A particle in a polyomino of 18 squares

· A B C D E
F G H I J ·
K L M N O ·
P Q R · · ·

A to R are unit squares. Bound the lowest eigenvalue λ of the continuum −∇² in the lettered region, with ψ = 0 on its walls. Which shared edges matter most to the lower bound?

Bounds are rounded outwards (lower ones down, upper ones up). Gaps and losses come from the printed bounds.

Enlarging the region lowers λ, so the enclosing 6×4 box gives λ ≥ π²(1/36 + 1/16) ≥ 0.8910. Rounding it into a disc of the same area 18 also lowers it (Faber–Krahn), so λ ≥ 2.4048²π/18 ≥ 1.009. Along a wall-to-wall chord of length ℓ, the kinetic energy is at least π²/ℓ² per unit probability. Summed over the axis-parallel chords through a point, 1/ℓ² is 1/25 + 1/16 = 41/400 in A, B, G, H, L and M; 1/25 + 1/9 = 34/225 in C, D, F, I, J, K, N and O; 1/16 + 1/9 = 25/144 in Q and R; 1/9 + 1/9 = 2/9 in P; 1/25 + 1 = 26/25 in E. So λ ≥ 41π²/400 ≥ 1.011.

The inscribed 4×3 rectangle ABCDGHIJLMNO gives λ ≤ 25π²/144 ≤ 1.714. A better trial state mixes the normalized ground states of two rectangles, each extended by zero: u₁ on ABCDGHIJLMNO (4×3, level 1.714) and u₂ on FGHKLMPQR (3×3, level 2.194). Where they overlap, (∫uᵢuⱼ, ∫∇uᵢ·∇uⱼ) is (0.268, −0.0453) for u₁u₂. These are rounded to the safe side, and ψ = 5u₁ + 3u₂ has ∫ψ² ≥ 42.04 and ∫|∇ψ|² ≤ 61.237, so λ ≤ 1.457.

Hersch's method gives each shared edge its own number p, and adds p∫ψ² over that edge to the energy on one side and −p∫ψ² on the other, which changes nothing in total. Each square then separates into intervals with these Robin coefficients at their ends (∞ at walls), and λ is at least the lowest square's level. The table gives each interval's two coefficients and its ground state, with rounded constants and coordinates measured within the square, and adds up the exact levels, each rounded down.

square | x ends: ground state | y ends: ground state | level ≥
A | (∞, −0.34): sin(1.32x) | (−1.15, ∞): sinh(0.681(1−y)) | 1.738 − 0.464 = 1.274
B | (0.34, 0.2): cos(0.716x − 0.44) | (−0.73, ∞): sin(0.876(1−y)) | 0.512 + 0.767 = 1.279
C | (−0.2, 0.82): cos(0.613x + 0.32) | (−0.68, ∞): sin(0.949(1−y)) | 0.376 + 0.900 = 1.276
D | (−0.82, 2.94): sinh(0.414(1−x) + 0.14) | (−0.46, ∞): sin(1.21(1−y)) | −0.172 + 1.455 = 1.283
E | (−2.94, ∞): sinh(2.92(1−x)) | (∞, ∞): sin(πy) | −8.545 + 9.869 = 1.324
F | (∞, −1.28): sinh(0.943x) | (−0.15, ∞): sin(1.47(1−y)) | −0.889 + 2.158 = 1.269
G | (1.28, −0.25): sin(0.724x + 0.51) | (−0.05, 1.15): cos(0.867y + 0.058) | 0.523 + 0.751 = 1.274
H | (0.25, 0.27): cos(0.706x − 0.34) | (0.17, 0.73): cos(0.882y − 0.19) | 0.498 + 0.777 = 1.275
I | (−0.27, 0.89): sin(0.560(1−x) + 0.56) | (0.38, 0.68): cos(0.978y − 0.37) | 0.313 + 0.956 = 1.269
J | (−0.89, ∞): sin(0.568(1−x)) | (0.6, 0.46): cos(0.984y − 0.55) | 0.322 + 0.969 = 1.291
K | (∞, −0.83): sin(0.702x) | (0.76, 0.15): cos(0.881y − 0.71) | 0.492 + 0.775 = 1.267
L | (0.83, −0.04): cos(0.771x − 0.82) | (0.79, 0.05): cos(0.825y − 0.76) | 0.593 + 0.679 = 1.272
M | (0.04, 0.69): cos(0.777x − 0.051) | (1.34, −0.17): sin(0.818y + 0.55) | 0.604 + 0.668 = 1.272
N | (−0.69, 0.94): sinh(0.607(1−x) + 0.77) | (∞, −0.38): sin(1.28y) | −0.369 + 1.645 = 1.276
O | (−0.94, ∞): sin(0.422(1−x)) | (∞, −0.6): sin(1.05y) | 0.177 + 1.108 = 1.285
P | (∞, −0.79): sin(0.777x) | (∞, −0.76): sin(0.828y) | 0.604 + 0.686 = 1.290
Q | (0.79, 0.05): cos(0.825x − 0.76) | (∞, −0.79): sin(0.777y) | 0.679 + 0.604 = 1.283
R | (−0.05, ∞): sin(1.54(1−x)) | (∞, −1.34): sinh(1.05y) | 2.366 − 1.093 = 1.273

Hence λ ≥ 1.267, set by K. Subdividing tightens this. Each row below uses the optimal p on its grid for the lower bound, and Rayleigh–Ritz with piecewise biquadratic functions for the upper one. Graded parts grow as 1:3:5:… from both ends.

parts per side | numbers p | functions | lower | upper | gap/upper | time
1 | 26 | 53 | 1.275 | 1.349 | 5.5% | 9 ms
2 equal | 124 | 249 | 1.304 | 1.341 | 2.8% | 30 ms
4 equal | 536 | 1073 | 1.321 | 1.339 | 1.3% | 60 ms
8 equal | 2224 | 4449 | 1.3300 | 1.3372 | 0.54% | 0.2 s
8 graded | 2224 | 4449 | 1.3325 | 1.3366 | 0.31% | 0.2 s
16 graded | 9056 | 18113 | 1.3353 | 1.3365 | 0.090% | 0.9 s

The certificate's 1.267 closes 79% of the gap between the chords' 1.011 and the upper bound 1.3365.

The undivided squares give 1.275 with optimal p. Here one edge at a time is held at p = 0, a plain Neumann cut, and the others are re-optimized.

edge | size of its best p | λ ≥ | loss
M–R | 1.34 | 1.148 | 0.127
F–G | 1.28 | 1.178 | 0.097
A–G | 1.15 | 1.182 | 0.093
B–H | 0.73 | 1.183 | 0.092
K–L | 0.83 | 1.204 | 0.071
L–Q | 0.79 | 1.206 | 0.069
I–J | 0.90 | 1.208 | 0.067
M–N | 0.69 | 1.213 | 0.062
C–I | 0.68 | 1.218 | 0.057
I–N | 0.38 | 1.250 | 0.025
H–I | 0.27 | 1.253 | 0.022
N–O | 0.94 | 1.256 | 0.019
G–H | 0.25 | 1.257 | 0.018
C–D | 0.82 | 1.261 | 0.014

No other edge costs more than the last row. The largest p, 2.95 at D–E, isn't the most needed: its two squares hold 0.8% of the best trial state, and those of M–R hold 16%.